Bounds on the pair-binding energy of an open chain of 9 sites in the attractive Hubbard model

The nine sites have one orbital each, and the eight bonds are 1–2–…–9. The Hamiltonian is H = −t Σ hᵢⱼ + U Σ nᵢ↑nᵢ↓, where hᵢⱼ = Σσ (c†ᵢσ cⱼσ + h.c.) hops along a bond. Here t = 1 and U = −4, so energies are in units of t.

E(N) is the lowest energy of this finite lattice model with N electrons and any spin. We bound Δ = E(8) + E(6) − 2E(7).

Bounds are rounded outwards (lower ones down, upper ones up). Differences and percentages come from the printed numbers.

The one-electron levels are ±1.902, ±1.618, ±1.176, ±0.618 and 0, so seven free electrons leave an open shell, with one in the orbital at −0.618. Site by site, the frontier orbital is (0.43, 0.26, −0.26, −0.43, 0, 0.43, 0.26, −0.26, −0.43) at −0.618.

energy | N = 6 | N = 7 | N = 8 | second difference
free electrons | −9.392 | −10.010 | −10.628 | 0.000
least interaction energy | −12 | −12 | −16 | −4
best determinant found (upper bounds) | −15.017 | −16.419 | −19.779 | −1.958
Lanczos vector (upper bounds) | −16.148 | −17.637 | −20.742 | −1.616

The Lanczos vectors have spins 0, 1/2 and 0. To prove Δ < 0, a lower bound on E(7) must exceed the mean of its neighbours' upper bounds, −18.445. For each N we minimize ⟨H⟩ over moments for which ⟨A†B⟩ is a positive semidefinite matrix and ⟨A†(Σnᵢ − N)⟩ = 0, averaging over the symmetry (1↔9, 2↔8, 3↔7, 4↔6), and verify the dual solution in interval arithmetic. For N = 7 every multiplet has a member with total Sᶻ = ½, so that is fixed too. Rung 0 draws A and B from 1, cᵢσ, nᵢ, nᵢ↑nᵢ↓, cᵢ↑cᵢ↓ and the spins Sᵢ, and each later rung adds a family, all together with adjoints, spin-rotated images and i ↔ j.

rung | added | most moments | seconds | E(6) ≥ | E(7) ≥ | E(8) ≥ | Δ ≥ | Δ ≤
0 | – | 263 | 0.2 | −21.392 | −22.010 | −26.628 | −12.746 | 7.130
1 | nᵢ↓cᵢ↑ on the 9 sites | 375 | 0.2 | −16.721 | −18.580 | −21.402 | −2.849 | 0.270
2 | c†ⱼ↓cᵢ↑cᵢ↓ on the 8 bonds | 706 | 0.4 | −16.642 | −18.339 | −21.297 | −2.665 | −0.212
3 | nᵢcⱼ↑ on the 8 bonds | 1217 | 1.5 | −16.332 | −17.985 | −20.963 | −2.021 | −0.920
4 | c†c and cc on all 36 pairs (the D, Q and G conditions) | 3434 | 35 | −16.270 | −17.867 | −20.911 | −1.907 | −1.156
5 | c†ₖ↓cᵢ↑cᵢ↓ on the 7 pairs i, k two bonds apart | 3881 | 42 | −16.239 | −17.838 | −20.884 | −1.849 | −1.214
6 | nᵢcₖ↑ on the 7 pairs i, k two bonds apart | 4445 | 56 | −16.223 | −17.816 | −20.865 | −1.814 | −1.258

Rung 2 is the first to prove Δ < 0, so no chemical potential makes N = 7 the ground state. Moving one electron between two separate copies that hold 7 each lowers their total energy by 1.258 to 1.814. Rung 4 shows that the determinants' −1.958 is too low. The last brackets on the three energies are 0.075, 0.179 and 0.123 wide, which makes that on Δ 0.556 wide, or 34% of the trial states' |Δ|.

Rung 3 gives these bounds when it is told less about the sector. With only the mean number fixed, it admits an equal mixture of 6 and 8 electrons, so no list of operators could prove Δ < 0.

rung 3 with | E(6) ≥ | E(7) ≥ | E(8) ≥ | Δ ≥ | Δ ≤
no condition on Sᶻ | −16.332 | −18.710 | −20.963 | −2.021 | 0.530
only ⟨Σnᵢ⟩ = N | −16.332 | −18.710 | −20.963 | −2.021 | 0.530

These are some of the last rung's uncertified moments, with the symmetry-averaged trial states' in brackets.

moment | N = 6 | N = 7 | N = 8
⟨n₁⟩ | 0.293 (0.286) | 0.487 (0.452) | 0.682 (0.676)
⟨n₂⟩ | 0.949 (1.015) | 1.013 (1.105) | 1.110 (1.161)
⟨n₃⟩ | 0.686 (0.653) | 0.746 (0.672) | 0.725 (0.644)
⟨n₄⟩ | 0.628 (0.573) | 0.837 (0.848) | 1.110 (1.204)
⟨n₅⟩ | 0.888 (0.945) | 0.836 (0.846) | 0.746 (0.630)
Σ⟨nᵢ↑nᵢ↓⟩ | 2.278 (2.272) | 2.434 (2.375) | 3.189 (3.174)

Around other electron numbers, rung 3 gives:

N | E(N) ≥ | E(N) ≤ | Δ ≥ | trial Δ | Δ ≤
3 | −7.560 | −7.450 | – | – | –
4 | −11.146 | −11.048 | 1.556 | 1.889 | 2.085
5 | −12.980 | −12.757 | −1.964 | −1.682 | −1.236
6 | −16.332 | −16.148 | 1.331 | 1.902 | 2.270
7 | −17.985 | −17.637 | −2.021 | −1.616 | −0.920
8 | −20.963 | −20.742 | 1.151 | 1.915 | 2.357
9 | −22.348 | −21.932 | −2.062 | −1.620 | −0.788
10 | −24.963 | −24.742 | 1.151 | 1.915 | 2.357
11 | −25.985 | −25.637 | – | – | –